The ⁹G terms of h¹² with a reversed quadrupole force: a test of Hund's first rule by pair counting

Twelve electrons occupy the 22 states of one l = 5 shell, without spin–orbit coupling. With n_λ the number of pairs of orbital angular momentum λ,
H = 100 n₀ − 84 n₁ − 49 n₂ − 72 n₃ − 14 n₄ − 6 n₅ + 49 n₆ + 41 n₇ + 59 n₈ − 18 n₉ − 39 n₁₀,
scaled and rounded from Coulomb repulsion on a sphere's surface, with the monopole part dropped and the quadrupole part reversed. Bound E, the lowest of the five ⁹G terms, and compare it with the term that Hund's rules pick.

Bounds are rounded outwards (lower ones down, upper ones up), the certificate's collected terms down, and the distance to Hund's term down. Gaps and percentages come from the printed numbers.

Hund's term ¹¹H occurs once and contains the determinant with m = 5, …, −5 up and m = 5 down. That has n₀ = 1/11, n₁ = 36/11, n₂ = 5/11, n₃ = 84/11, n₄ = 9/11, n₅ = 12, n₆ = 13/11, n₇ = 180/11, n₈ = 17/11, n₉ = 228/11 and n₁₀ = 21/11, so E(¹¹H) ≈ −548.91.

Minimizing ⟨H⟩ over mean n_λ ≥ 0, under conditions that every state obeys, bounds E from below. Of the 66 pairs, spin 4 makes Y = n₁ + n₃ + n₅ + n₇ + n₉ = S(S + 1)/2 + 3·12·10/8 = 55 triplets. L = 4 fixes X = 2 n₁ + 6 n₂ + 12 n₃ + 20 n₄ + 30 n₅ + 42 n₆ + 56 n₇ + 72 n₈ + 90 n₉ + 110 n₁₀ at 20 + 12·10·30 = 3620. So E ≥ −3324.0, at n₁ = 635/22, n₉ = 575/22 and n₁₀ = 11. The squares of the charge and spin multipoles of rank k ≤ 10 can't be negative: G_k = 12 + 2 Σ R_k n_λ ≥ 0 and G′_k = 36 + 2 (Σ_(λ odd) − 3 Σ_(λ even)) R_k n_λ ≥ 0, with the 6j symbol R_k = 11(−1)^λ{5 5 λ; 5 5 k}. The ten holes form pairs too. In a channel of w = 2λ + 1 (singlet) or 3(2λ + 1) (triplet) states, reordering the operators counts h_λ = n_λ + w(1 − 2·12/22) ≥ 0 of them, so n₀ ≥ 1/11, n₁ ≥ 9/11, n₂ ≥ 5/11, n₃ ≥ 21/11, n₄ ≥ 9/11, n₅ ≥ 3, n₆ ≥ 13/11, n₇ ≥ 45/11, n₈ ≥ 17/11, n₉ ≥ 57/11 and n₁₀ ≥ 21/11. With v particles unpaired (the seniority), the quasi-spin Casimir gives n₀ = (12 − v)(12 − v)/44. The levels divide into 2 with v = 8 and 3 with v = 10, so n₀ ≤ 4/11.

Each step imposes the violated condition that raises the bound most. Only the closest runners-up are named, and bounds come from the unrounded minima.
1. G₁₀ = 12 + (352716 n₀ − 293930 n₁ + 203490 n₂ − 116280 n₃ + 54264 n₄ − 20349 n₅ + 5985 n₆ − 1330 n₇ + 210 n₈ − 21 n₉ + n₁₀)/176358 is −36.1 there. Imposing G₁₀ ≥ 0 gives E ≥ −2888.6, at n₂ ≈ 4.66, n₃ ≈ 26.35, n₉ ≈ 28.65 and n₁₀ ≈ 6.34. In its place, G₃ (which was −51) would give −2976.7, n₇ ≥ 45/11 would give −2978.4 and G′₃ (which was −56) would give −3012.2.
2. G₄ = 12 + (234 n₀ + 156 n₁ + 36 n₂ − 69 n₃ − 107 n₄ − 60 n₅ + 36 n₆ + 96 n₇ + 36 n₈ − 108 n₉ + 36 n₁₀)/117 is −26.6 there. Imposing G₄ ≥ 0 gives E ≥ −2448.4, at n₁ ≈ 14.41, n₂ = 11, n₃ ≈ 1.01, n₇ ≈ 1.46 and n₉ ≈ 38.13. In its place, G₃ (which was −17) would give −2479.1, G₆ (which was −19) would give −2576.2 and n₇ ≥ 45/11 would give −2585.8.
3. G₃ = 12 − (2730 n₀ + 2184 n₁ + 1232 n₂ + 129 n₃ − 805 n₄ − 1260 n₅ − 1036 n₆ − 168 n₇ + 924 n₈ + 1260 n₉ − 900 n₁₀)/1365 is −56.1 there. Imposing G₃ ≥ 0 gives E ≥ −1700.5, at n₂ ≈ 2.44, n₃ ≈ 22.28, n₅ ≈ 0.0610, n₇ ≈ 16.02, n₉ ≈ 16.64 and n₁₀ ≈ 8.56. In its place, G′₁₀ (which was −27) would give −1942.2.
4. Imposing n₈ ≥ 17/11 gives E ≥ −1479.0, at n₂ ≈ 1.97, n₃ ≈ 21.24, n₅ ≈ 1.30, n₇ ≈ 15.93, n₈ = 17/11, n₉ ≈ 16.53 and n₁₀ ≈ 7.48. In its place, G′₁ (which was −15) would give −1541.3.
5. G′₁ = 36 + (90 n₀ − 29 n₁ + 81 n₂ − 24 n₃ + 60 n₄ − 15 n₅ + 27 n₆ − 2 n₇ − 18 n₈ + 15 n₉ − 75 n₁₀)/15 is −13.5 there. Imposing G′₁ ≥ 0 gives E ≥ −1333.8, at n₁ ≈ 5.88, n₂ ≈ 2.94, n₃ ≈ 5.62, n₅ ≈ 15.85, n₇ ≈ 7.88, n₈ = 17/11, n₉ ≈ 19.77 and n₁₀ ≈ 6.51. In its place, n₆ ≥ 13/11 would give −1339.4.
6. Imposing n₆ ≥ 13/11 gives E ≥ −1259.7, at n₁ ≈ 3.23, n₂ ≈ 2.17, n₃ ≈ 12.18, n₅ ≈ 9.08, n₆ = 13/11, n₇ ≈ 11.65, n₈ = 17/11, n₉ ≈ 18.86 and n₁₀ ≈ 6.10. In its place, n₄ ≥ 9/11 would give −1303.3.
7. Imposing n₄ ≥ 9/11 gives E ≥ −1229.2, at n₁ ≈ 1.43, n₂ ≈ 1.46, n₃ ≈ 16.71, n₄ = 9/11, n₅ ≈ 3.99, n₆ = 13/11, n₇ ≈ 14.88, n₈ = 17/11, n₉ ≈ 17.99 and n₁₀ ≈ 5.99. In its place, G₉ (which was −1.4) would give −1244.1.
8. G₆ = 12 + (13260 n₀ + 3978 n₁ − 5066 n₂ − 5032 n₃ + 2040 n₄ + 5015 n₅ − 1271 n₆ − 4878 n₇ + 4614 n₈ − 1665 n₉ + 225 n₁₀)/6630 is −12.1 there. Imposing G₆ ≥ 0 gives E ≥ −1172.1, at n₁ ≈ 3.75, n₂ ≈ 1.85, n₃ ≈ 10.57, n₄ = 9/11, n₅ ≈ 9.71, n₆ = 13/11, n₇ ≈ 11.71, n₈ = 17/11, n₉ ≈ 19.26 and n₁₀ ≈ 5.61. In its place, G₉ (which was −4.1) would give −1182.9.
9. Imposing n₀ ≥ 1/11 gives E ≥ −1167.9, at n₀ = 1/11, n₁ ≈ 3.67, n₂ ≈ 1.71, n₃ ≈ 10.80, n₄ = 9/11, n₅ ≈ 9.60, n₆ = 13/11, n₇ ≈ 11.70, n₈ = 17/11, n₉ ≈ 19.22 and n₁₀ ≈ 5.66.
Now all 31 hold. For a certificate, subtract the conditions with rounded multipliers, collect terms, and give all 66 pairs the lowest coefficient:
H ≥ H − 58.624 G₁₀ − 35.599 G₄ − 15.292 G₃ − 133.5 h₈ − 118.24 h₆ − 93.501 h₄ − 4.7254 G₆ − 45.755 h₀ − 99.979 (Y − 55) − 0.48065 (X − 3620)
≥ 6294.629 − 113.068 n₀ − 113.068 n₁ − 113.068 n₂ − 113.068 n₃ − 113.069 n₄ − 113.069 n₅ − 113.071 n₆ − 113.069 n₇ − 113.068 n₈ − 113.068 n₉ − 113.069 n₁₀
≥ 6294.629 − 66·113.071 ≥ −1168.1. The unrounded certificate, which isn't printed, proves the stronger −1167.9.

The best ⁹G vector in 35 determinants, with n_λ ≈ 0.17, 3.73, 0.92, 7.23, 1.74, 11.12, 2.00, 14.19, 2.41, 18.73, 3.76, gives E ≤ −614.9. Its excess of 553.2 over −1168.1 comes from the certificate's terms (multiplier times value in the unrounded state), led by 133.5·0.861 for h₈ (21%), 35.599·2.89 for G₄ (19%), 118.24·0.821 for h₆ (18%), 58.624·1.63 for G₁₀ (17%) and 93.501·0.926 for h₄ (16%). The linear program (8 ms) leaves a gap of 839% of 65.9, that vector's distance to ¹¹H. For O cubic in the fermion operators, O†O + OO† ≥ 0 has no three-body part. These T1 and T2 conditions (0.2 s) raise the bound to −857.0 (gap 367%).
So −308.1 ≤ E − E(¹¹H) ≤ −65.9, with the lower bound from the run with T1 and T2, whose own certificate isn't printed. The trial state proves that ¹¹H isn't the ground term.

Lower and upper bounds on the lowest term of each of these types, measured from ¹¹H:
term | how many | linear program | + T1, T2 | at most
⁹S | 1 | −606.1 | −286.1 | 105.0
⁹P | 1 | −627.7 | −315.8 | 69.5
⁹D | 3 | −625.7 | −318.5 | −35.0
⁹F | 3 | −622.8 | −314.3 | −6.8
⁹G | 5 | −619.0 | −308.1 | −65.9
⁹H | 4 | −614.2 | −299.9 | −16.1
⁹I | 5 | −608.4 | −289.4 | −65.0
⁹K | 4 | −601.7 | −274.9 | 6.8
⁹L | 4 | −594.0 | −257.5 | −30.2